Weighted cluster bounds for the extended Hubbard model on a chain with four-rings and four sites per cell at n = 1/2

Spin-½ electrons move on an infinite one-dimensional lattice with sites A, B, C and D in each cell. Each cell's bonds, with the far end's cell offset in brackets, are of two types:
  α: A–C, B–D, A–C(1), B–D(1)
  β: C–D, C–D(1)
Coordination numbers are 2 for A and B, and 4 for C and D.

  H = Σ_bonds [−t T_ij + V n_i n_j] + Σ_sites U d_i,

with T_ij = Σ_σ (c†_iσ c_jσ + h.c.), n_i = n_i↑ + n_i↓ and d_i = n_i↑ n_i↓. Here t = 1, V = −0.5 and U = 16. There are n = 1/2 electrons per site, or 2 per cell, and e is the ground-state energy per site. How well do clusters of 2 to 8 sites bound e from below?

Bounds are rounded outwards (lower ones down, upper ones up), and levels are rounded down unless marked “about”; a tiny safety margin can shift even round values. Unless stated otherwise, gaps and percentages come from the printed numbers.

Single bonds. Sharing each site's terms equally among its bonds writes H − μ Σ n_i, with μ = −1, as a sum of two-site operators h.
  α, 4 per cell (1 = A, 2 = C): h = −T_12 − 0.5 n_1 n_2 + 8 d_1 + 4 d_2 + 0.5 n_1 + 0.25 n_2. Its covalent and two ionic singlets form [[0.25, −√2, −√2], [−√2, 9, 0], [−√2, 0, 4.5]]. With N = 0 to 4 electrons the lowest levels are 0, 0.375 − 0.125√65 ≥ −0.6328, −0.3738, 6.125 − 0.125√353 ≥ 3.7764 and 11.5.
  β, 2 per cell (1 = C, 2 = D): h = −T_12 − 0.5 n_1 n_2 + 4(d_1 + d_2) + 0.25(n_1 + n_2). Its covalent and even ionic singlets form [[0, −2], [−2, 4.5]]. The levels are 0, −0.75, 2.25 − 0.25√145 ≥ −0.7604, 2.75 and 7.
A cell has ⟨Σ n_i⟩ = 2, so e ≥ [4 × (−0.6328) + 2 × (−0.7604) − 1 × 2]/4 = −1.5130.

Upper bounds come from trial states. Uncorrelated sites, filled at random so as to minimize just the on-site terms, have energy −0.1875. A Hartree–Fock state (local spins up to 0.30, a net spin of 0.25 per site) gives e ≤ −0.8680. Matrix-product states of bond dimension 16, 40 and 100 give e ≤ −0.9513, −0.9710 and −0.9768. A gap is the distance from a lower bound to −0.9768, relative to the energy −0.1875 + 0.9768 = 0.7893 gained over the uncorrelated sites.

Anderson's clusters. Averaging a ground state over the lattice's symmetries keeps its energy and gives equivalent terms equal means. The equivalent sites are A ~ B and C ~ D. So if a cluster operator h has the same total coefficient, for each type of term, as one cell of H − μ Σ n_i, then 4e − 2μ = ⟨h⟩, which is at least the lowest level λ of h over all sectors of particle number and Sᶻ. Each bound has its own best μ, and a cluster's means refer to a mixture of the lowest states of h with the right density. The table gives the lower bound on e when each total is shared equally, and when the shares are optimized. Sites are named by position, so B1 is site B of cell 1.
row | sites | shape | bonds | largest sector | equal weights | optimized | gap | seconds
(a) | A0 C0 D1 | path | 1α 1β | 9 | −1.3798 | −1.3407 | 46% | <0.1
(b) | A0 C0 C1 D1 | 4-ring | 2α 2β | 36 | −1.2947 | −1.2864 | 39% | 0.1
(c) | A0 B0 C0 D0 D1 | 4-ring, one dangling site | 3α 2β | 100 | −1.2016 | −1.1851 | 26% | 0.2
(d) | A0 A1 C1 D1 D2 | star | 2α 2β | 100 | −1.3028 | −1.1915 | 27% | 0.2
(e) | A0 B0 C0 D0 C1 D1 | two 4-rings | 4α 3β | 400 | −1.1314 | −1.1043 | 16% | 0.5
(f) | A0 B0 C0 B1 C1 D1 | 4-ring, two dangling sites | 4α 2β | 400 | −1.1629 | −1.1253 | 19% | 0.4
(g) | A0 B0 C0 D0 B1 C1 D1 | two 4-rings, one dangling site | 5α 3β | 1225 | −1.1001 | −1.0693 | 12% | 3
(h) | A0 B0 C0 D0 B1 C1 D1 D2 | three 4-rings | 6α 4β | 4900 | −1.0818 | −1.0536 | 9.7% | 11
(i) | A0 B0 C0 A1 B1 C1 D1 D2 | two 4-rings, two dangling sites | 6α 3β | 4900 | −1.0896 | −1.0523 | 9.6% | 11
With equal weights (d) loses to some smaller cluster. Optimized, (g) with 7 sites beats every equal-weight row. At equal size, optimized (i) beats (h) despite having fewer bonds.

Number the sites as listed, from 1. Row (a) has bonds α 12, β 23. Its optimized weights, at μ = −1.73, round to
  h = −4 T_12 − 2 T_23 + 32 d_1 + 22.11 d_2 + 9.89 d_3 − 2 n_1 n_2 − n_2 n_3 + 3.46 n_1 + 2.46 n_2 + n_3.
With 0, 1, 2, … electrons the lowest levels are about 0.00, −1.902, −1.903, 1.37, 11.32, 33.23, 65.84. The proved minimum gives e ≥ [−1.9029 − 1.73 × 2]/4 ≥ −1.3408. A separate certificate, not shown, has less rounded coefficients, and its own minimum over all particle numbers gives −1.3407.

Row (b) has bonds α 12 13, β 24 34. Its optimized weights, at μ = −0.39, round to
  h = −4(T_12 + T_13)/2 − 2(T_24 + T_34)/2 + 32 d_1 + 24.71(d_2 + d_3)/2 + 7.29 d_4 − 2(n_1 n_2 + n_1 n_3)/2 − (n_2 n_4 + n_3 n_4)/2 + 0.78 n_1 + 0.83(n_2 + n_3)/2 − 0.05 n_4.
The levels are about 0.00, −2.67, −4.366, −3.94, −3.15, 3.27, 13.67, 25.93, 55.12. The proved minimum gives e ≥ [−4.3656 − 0.39 × 2]/4 = −1.2864.

Row (c) has bonds α 13 24 25, β 34 35. Its optimized weights, at μ = −0.82, round to
  h = −2.21 T_13 − 1.79(T_24 + T_25)/2 − 2(T_34 + T_35)/2 + 15.29 d_1 + 16.71 d_2 + 16.94 d_3 + 15.06(d_4 + d_5)/2 − 2.12 n_1 n_3 + 0.12(n_2 n_4 + n_2 n_5)/2 − (n_3 n_4 + n_3 n_5)/2 + 1.62 n_1 + 0.02 n_2 + 1.64 n_3.
The levels are about 0.00, −1.83, −3.098, −3.102, −2.51, −1.42, 5.43, 13.03, 26.58, 41.43, 58.56. The proved minimum gives e ≥ [−3.1017 − 0.82 × 2]/4 ≥ −1.1855. A separate certificate with less rounded coefficients gives −1.1851.

Row (e) has bonds α 13 15 24 26, β 34 36 56. In its certificate, at μ = −0.95, h is the sum over rows of the coefficient times the average of the operators.
operators | equal share | mean at equal shares (uncertified) | optimized coefficient, rounded
T_ij on α bonds, total −4:
  T_13, T_26 | 1/2 | 0.66 | −2.7
  T_15, T_24 | 1/2 | 0.84 | −1.3
T_ij on β bonds, total −2:
  T_34, T_56 | 2/3 | 0.55 | −1.68
  T_36 | 1/3 | 0.81 | −0.32
d_i on C and D, total 32:
  d_3, d_6 | 1/2 | 0.01 | 19.62
  d_4, d_5 | 1/2 | 0.01 | 12.38
n_i n_j on α bonds, total −2:
  n_1 n_3, n_2 n_6 | 1/2 | 0.18 | −1.73
  n_1 n_5, n_2 n_4 | 1/2 | 0.12 | −0.27
n_i n_j on β bonds, total −1:
  n_3 n_4, n_5 n_6 | 2/3 | 0.22 | −1.44
  n_3 n_6 | 1/3 | 0.20 | 0.44
n_i on C and D, total 1.9:
  n_3, n_6 | 1/2 | 0.53 | 0.83
  n_4, n_5 | 1/2 | 0.52 | 1.07
The terms that leave no choice add 32(d_1 + d_2)/2 + 1.9(n_1 + n_2)/2.
The levels are about 0.00, −1.46, −2.505, −2.517, −2.518, −1.86, −0.77, 5.01, 10.94, 19.56, 29.11, 44.33, 59.60. The proved minimum gives e ≥ [−2.5185 − 0.95 × 2]/4 ≥ −1.1047. A separate certificate with less rounded coefficients gives −1.1043. Equal weights let ⟨T_36⟩ exceed ⟨T_34⟩ by 0.26, and the optimum brings both to about 0.60.

Reweighting (e) gains 0.0271, or 18% of its gap at equal weights. By the unrounded bounds of separate runs, reweighting only T_ij gives 78% of that gain, only n_i n_j gives 20%, only d_i gives 3% and only n_i gives under 1%. Reweighting all but T_ij gives 28%, all but n_i n_j gives 79%, all but d_i gives 95% and all but n_i gives over 99%.

The gap 0.1275 of (e) splits among the terms of H by the difference of their uncertified means:
term | coefficient per site | mean in the bound | in the best trial state | part of the gap
T_ij on α bonds | −1 | 0.722 | 0.608 | 0.114
T_ij on β bonds | −0.5 | 0.600 | 0.520 | 0.040
d_i on A and B | 8 | 0.0018 | 0.0016 | −0.002
d_i on C and D | 8 | 0.0059 | 0.0061 | 0.002
n_i n_j on α bonds | −0.5 | 0.155 | 0.194 | −0.020
n_i n_j on β bonds | −0.25 | 0.266 | 0.291 | −0.006

Result: −1.0523 ≤ e ≤ −0.9768, a gap of 9.6%. The lower bound comes from row (i), by a separate certificate that is not shown. The best mean-field energy found, −0.8680, is too high by 0.1088 to 0.1843.